Bounds on the spin states of a ligand-bridged ring of ions of spin 1, 1/2 and 1/2, with an extra electron

The cluster has seven orbitals and 11 electrons, with model parameters in eV:
- ion A: orbitals d₁ and d₂ at ε = 0; U = 3, J = 0.5
- ligands L, M and P: orbital p at ε = −3; U = 3
- ions B and C: orbital d₁ at ε = 2; U = 3
Each atom has Σ εᵢnᵢ + U Σ nᵢ↑nᵢ↓, plus Kanamori's (U − 5J/2)nᵢnⱼ − 2J Sᵢ·Sⱼ + J(c†ᵢ↑c†ᵢ↓cⱼ↓cⱼ↑ + h.c.) for each pair of its orbitals. The hopping −t Σσ (c†ᵢσ cⱼσ + h.c.) has t = 1.5 for A(d₁)–L(p), B(d₁)–L(p), B(d₁)–M(p), C(d₁)–M(p), C(d₁)–P(p) and A(d₁)–P(p); t = −0.5 for L(p)–M(p), M(p)–P(p) and P(p)–L(p).

E(S) is this finite model's lowest energy with total spin S, measured from 1.5 eV, the rounded minimum without hopping. Which spin is lowest, and how much of the Hilbert space does a proof need?

Bounds are rounded outwards (lower ones down, upper ones up, after a tiny safety margin that can shift even round values). Unless stated otherwise, differences and percentages come from the printed numbers.

Write n(s) for an atom with n electrons and spin s. The atomic multiplets used below are
- A: 2(0) at 2.5 and 3.5; 3(1/2) at 6.5; 4(0) at 13
- L, M and P: 1(1/2) at −3; 2(0) at −3
- B and C: 0(0) at 0; 1(1/2) at 2; 2(0) at 7

Sort the states of spin S into classes by the multiplet on each atom, merging classes that differ by a symmetry of the bond pattern. If a state's parts have lengths xₖ, then ⟨H⟩ ≥ Σ fₖxₖ² − 2Σ τₖₗxₖxₗ, where fₖ is class k's atomic energy and τₖₗ, for l < k, is the norm of the hopping between two classes. So this comparison matrix's lowest eigenvalue bounds E(S) from below. H also conserves the parity of the electron count in each of {A(d₁), L(p), B(d₁), M(p), C(d₁), P(p)} and A(d₂), so each parity sector can have its own matrix, and E(S) is at least the least of their bounds. Numerically a lowest state lies in (odd, even) for S = 1/2 and 3/2. There the matrix has 32 classes for S = 1/2 and 12 classes for S = 3/2, of which the table lists the main ones. Hopping within a class lowers f by the amount shown.

class | A L B M C P | f | τ to earlier rows, S = 1/2 | τ to earlier rows, S = 3/2 | x² at the bound, S = 1/2 | true weight
1 | 3(1/2) 2(0) 1(1/2) 2(0) 1(1/2) 2(0) | 0 | – | – | 0.306 | 0.433
2 | 2(0) 2(0) 2(0) 2(0) 1(1/2) 2(0) | 1 | – | no such state | 0.088 | 0.067
3 | 2(0) 2(0) 2(0) 2(0) 1(1/2) 2(0) | 2 | – | no such state | 0.051 | 0.035
4 | 3(1/2) 2(0) 2(0) 2(0) 0(0) 2(0) | 3 | – | no such state | 0.049 | 0.049
5 | 4(0) 2(0) 1(1/2) 2(0) 0(0) 2(0) | 4.5 | – | no such state | 0.010 | 0.0007
6 | 3(1/2) 2(0) 1(1/2) 2(0) 2(0) 1(1/2) | 5 | 2.12 to 1, 1.50 to 2, 1.50 to 3 | 2.12 to 1 | 0.132 | 0.115
7 | 3(1/2) 2(0) 2(0) 1(1/2) 1(1/2) 2(0) | 5 | 2.12 to 1, 2.12 to 4, 0.500 to 6 | 2.12 to 1, 0.500 to 6 | 0.102 | 0.126
8 | 3(1/2) 2(0) 2(0) 2(0) 1(1/2) 1(1/2) | 5 | 1.50 to 2, 1.50 to 3, 2.12 to 4, 0.500 to 6, 0.500 to 7 | 0.500 to 6, 0.500 to 7 | 0.072 | 0.049
9 | 2(0) 2(0) 2(0) 1(1/2) 2(0) 2(0) | 6 | 2.12 to 2 | no such state | 0.013 | 0.009
10 | 4(0) 2(0) 1(1/2) 2(0) 1(1/2) 1(1/2) | 6.5 | 2.12 to 1, 2.12 to 5, 0.500 within | 2.12 to 1, 0.500 within | 0.048 | 0.042
11 | 3(1/2) 1(1/2) 2(0) 2(0) 2(0) 1(1/2) | 10 | 2.12 to 6 | 2.12 to 6 | 0.010 | 0.005
12 | 3(1/2) 2(0) 2(0) 1(1/2) 2(0) 1(1/2) | 10 | 1.50 to 6, 1.50 to 7, 1.50 to 8, 2.12 to 9, 0.707 to 11, 0.500 within | 1.50 to 6, 1.50 to 7, 1.50 to 8, 0.707 to 11, 0.500 within | 0.029 | 0.022
13 | 4(0) 1(1/2) 2(0) 2(0) 1(1/2) 1(1/2) | 11.5 | 1.50 to 6, 1.50 to 8, 1.50 to 10 | 1.50 to 6, 1.50 to 8, 1.50 to 10 | 0.014 | 0.006
14 | 4(0) 2(0) 1(1/2) 1(1/2) 2(0) 1(1/2) | 11.5 | 1.50 to 7, 1.50 to 10, 0.500 to 13 | 1.50 to 7, 1.50 to 10, 0.500 to 13 | 0.009 | 0.005
the rest | … | … | … | … | 0.067 | 0.036

With their entries unrounded, the whole matrices' lowest eigenvalues are at least −3.456 and −2.303. Next, keep all states below a cut in f. Alone they give an upper bound. Keeping their coupling to the rest, whose own block is replaced by floors from its comparison matrix, gives a lower bound. For S = 1/2 the cuts keep 6, 12, 47, 68 and 104 of 112 states. The last row is a verified diagonalization, and the others took 0.5 s in all.

method | E(1/2) | E(3/2)
classes by charge alone | ≥ −3.859 | ≥ −2.786
classes by multiplet | ≥ −4.001 | ≥ −2.786
classes by multiplet and parity | ≥ −3.456 | ≥ −2.481
cut at 1 eV | [−3.456, 0.001] | [−2.481, 0.001]
cut at 3 eV | [−3.456, 0.001] | [−2.481, 0.001]
cut at 6 eV | [−3.308, −2.283] | [−2.266, −1.845]
cut at 10 eV | [−3.008, −2.300] | [−2.247, −1.974]
cut at 16 eV | [−2.837, −2.803] | [−2.229, −2.218]
all states | [−2.8348, −2.8347] | [−2.2284, −2.2283]

For S = 1/2 the multiplet bound in the sector shown misses the last row's upper end by 0.6213 eV, or 22% of |E(1/2)|, which measures the gain from hopping. Making the true state's couplings between classes all negative accounts for 5% of the unrounded slack; that part is interference around loops of classes. Finer classes needn't help: for S = 1/2, splitting the charge classes by multiplet lowers the bound. The ground state is a doublet, and the quartet is 606.3 to 606.5 meV higher. Given its upper bound, the rows down to classes by charge alone already exclude the other spin shown.

With every hopping scaled, the bound by multiplet and parity and a numerical eigenvector give these brackets.

factor | E(1/2) | E(3/2) | width/|E(1/2)|
0.25 | [−0.181, −0.170] | [−0.174, −0.157] | 6.5%
0.5 | [−0.789, −0.701] | [−0.685, −0.616] | 13%
1.5 | [−7.413, −6.037] | [−4.845, −4.401] | 23%
2 | [−11.831, −9.643] | [−7.463, −6.872] | 23%